A particle in a polyiamond of 24 triangles

·· ·· ▲A ▼B ·· ·· ··
▼C ▲D ▼E ▲F ▼G ▲H ··
▲I ▼J ▲K ▼L ▲M ▼N ▲O
▼P ▲Q ▼R ▲S ▼T ·· ··
▲U ▼V ▲W ▼X ·· ·· ··

These equilateral triangles of side 1 are joined along their common edges. Bound the lowest eigenvalue λ₁ of the continuum −∇² with hard walls. How much must be known about the higher levels?

Bounds are rounded outwards (lower ones down, upper ones up), and the tabulated levels μ are rounded down and Ritz values up. Gaps come from the printed bounds.

The area is 6√3, so Faber–Krahn gives λ₁ ≥ 1.748. Along the three lattice directions, chord lengths ℓ are at most (4, 4, 4) in J and K; (4, 4, 3) in D, I, L, M, R and S; (4, 3, 3) in E, F, P, Q and T. Each chord costs at least π²/ℓ², |∇ψ|² is 2/3 of the three squared derivatives' sum, and no triangle, listed or not, has a smaller Σ1/ℓ² than the first, so λ₁ ≥ (2π²/3)(1/16 + 1/16 + 1/16) ≥ 1.233.

Crouzeix–Raviart functions are linear on each triangle and match only at edge midpoints. Their lowest level μ obeys μu = 16u − 4s, where s sums u over the other edges of an edge's two triangles. By Collatz–Wielandt, the largest s/u for any positive u on the 28 inner edges bounds μ from below:

edge | u | s | s/u ≤
AB | 11 | 37 | 3.364
AE | 37 | 11 + 56 + 62 = 129 | 3.487
CD | 34 | 56 + 63 = 119 | 3.500
DE | 56 | 37 + 34 + 63 + 62 = 196 | 3.500
DJ | 63 | 34 + 56 + 49 + 83 = 222 | 3.524
EF | 62 | 37 + 56 + 46 + 79 = 218 | 3.517
FG | 46 | 62 + 79 + 21 = 162 | 3.522
FL | 79 | 62 + 46 + 93 + 77 = 278 | 3.519
GH | 21 | 46 + 27 = 73 | 3.477
HN | 27 | 21 + 50 + 22 = 93 | 3.445
IJ | 49 | 63 + 25 + 83 = 171 | 3.490
IP | 25 | 49 + 37 = 86 | 3.440
JK | 83 | 63 + 49 + 93 + 87 = 292 | 3.519
KL | 93 | 79 + 83 + 87 + 77 = 326 | 3.506
KR | 87 | 83 + 93 + 65 + 65 = 306 | 3.518
LM | 77 | 79 + 93 + 50 + 48 = 270 | 3.507
MN | 50 | 27 + 77 + 48 + 22 = 174 | 3.480
MT | 48 | 77 + 50 + 42 = 169 | 3.521
NO | 22 | 27 + 50 = 77 | 3.500
PQ | 37 | 25 + 65 + 40 = 130 | 3.514
QR | 65 | 87 + 37 + 40 + 65 = 229 | 3.524
QV | 40 | 37 + 65 + 18 + 21 = 141 | 3.525
RS | 65 | 87 + 65 + 42 + 35 = 229 | 3.524
ST | 42 | 48 + 65 + 35 = 148 | 3.524
SX | 35 | 65 + 42 + 16 = 123 | 3.515
UV | 18 | 40 + 21 = 61 | 3.389
VW | 21 | 40 + 18 + 16 = 74 | 3.524
WX | 16 | 35 + 21 = 56 | 3.500

So μ ≥ 16 − 4×141/40 = 19/10, from QV. Liu's bound 1/λ₁ ≤ 1/μ + (0.1893h)² allows for what such functions miss on triangles of side h. With h = 1 it gives λ₁ ≥ 1.778. From above, take a continuous piecewise linear ψ with these values on the lattice with h = 1/2, where dots lie on the wall:

             ·   ·   ·
           ·   1   ·
 ·   ·   ·   4   ·   ·   ·
   ·   4   9  10   8   5   ·
     ·  11  16  16  12   5   ·
   ·  10  18  20  16   9   3   ·
 ·   6  15  20  18  10   ·   ·   ·
   ·   9  15  16  10   ·
     ·   8  11   8   ·
   ·   3   5   5   ·
 ·   ·   ·   ·   ·

With Σψ² = 4330 and Σψψ′ = 11185 over neighbouring pairs, λ₁ ≤ 32(12990 − 11185)/(12990 + 11185) ≤ 2.390. On finer meshes, the same two methods give:

h | edges | μ | lower | upper | gap/upper | time
1/2 | 128 | 2.130 | 2.090 | 2.381 | 12% | 10 ms
1/4 | 544 | 2.1929 | 2.182 | 2.276 | 4.1% | 20 ms
1/8 | 2240 | 2.215 | 2.212 | 2.244 | 1.4% | 60 ms
1/16 | 9088 | 2.2229 | 2.222 | 2.234 | 0.54% | 0.7 s (also bounding λ₂ to λ₅)

The finest mesh also proves λ₂ ≥ ρ = 4.65. For a normalized trial state u of energy Λ < ρ and a field σ with div σ = −Λu, let η² = ∫|σ − ∇u|². Lehmann–Goerisch gives 1/λ₁ ≤ 1/Λ + ρη²/(Λ²(ρ − Λ)).

degree | triangles | η² | lower | upper Λ | gap/upper | time
2 | 96 | 0.018 | 2.206 | 2.2411 | 1.6% | 20 ms
4 | 96 | 0.0039 | 2.2226 | 2.2301 | 0.34% | 30 ms
2 | 196, graded | 0.0031 | 2.2245 | 2.2305 | 0.27% | 30 ms
4 | 296, graded | 2.0×10⁻⁵ | 2.227607 | 2.227646 | 0.0018% | 70 ms

Keep degree 4 without grading, whose lowest Ritz values are 2.2301, 4.678, 6.142 and 8.430. With n states, ρ must bound level n + 1 and exceed the n-th of these.

n | source of ρ | ρ | λ₁ ≥ | gap/2.2301
1 | two equal discs (Krahn–Szegő) | 3.49 | 2.219 | 0.50%
1 | h = 1/2 | 4.25 | 2.2219 | 0.37%
1 | h = 1/4 | 4.54 | 2.2224 | 0.35%
1 | h = 1/16 | 4.65 | 2.2226 | 0.34%
2 | h = 1/16 | 6.11 | 2.2239 | 0.28%
4 | h = 1/16 | 9.20 | 2.2249 | 0.23%